Pairing the squares of a quadratic Hamiltonian

A particle in the plane has coordinates x, y and momenta p, q, with [x, p] = [y, q] = i. Find the lowest energy E₀ of H = (p − 3y)² + q² + (3x − 2y)² + (2y)².

E₀ is rounded down, and the product state's energy is rounded up. Percentages come from the rounded numbers as printed.

Number the squared operators in order, with [Lⱼ, Lₖ] = icⱼₖ. Then Lⱼ² + Lₖ² ≥ |cⱼₖ|, the difference being (Lⱼ ± iLₖ)†(Lⱼ ± iLₖ). The pairings give
  c₁₂ = −3 and c₃₄ = 0: H ≥ 3
  c₁₃ = −3 and c₄₂ = 2: H ≥ 5
  c₁₄ = 0 and c₂₃ = 2: H ≥ 2

Rotating L₂, L₃ and L₄ keeps H, and turns the first pairing's bound into n·(e ± b) for any unit vector n, where e and b are the two columns above. A rotation of all four makes two pairs that commute with each other, so the best n is sharp. Here e + b = (−3, −1, 2) and e − b = (−3, −5, −2), with squared lengths 14 and 38. So E₀ = √38 > 6.164.

With symmetrized products, H = 9x² − 12xy + 17y² − 6yp + p² + q². The best centred product state has √(9·1) + √(17·1) = 3 + √17 < 7.124, which is 16% too high, while the best plain pairing, 5, is 19% too low.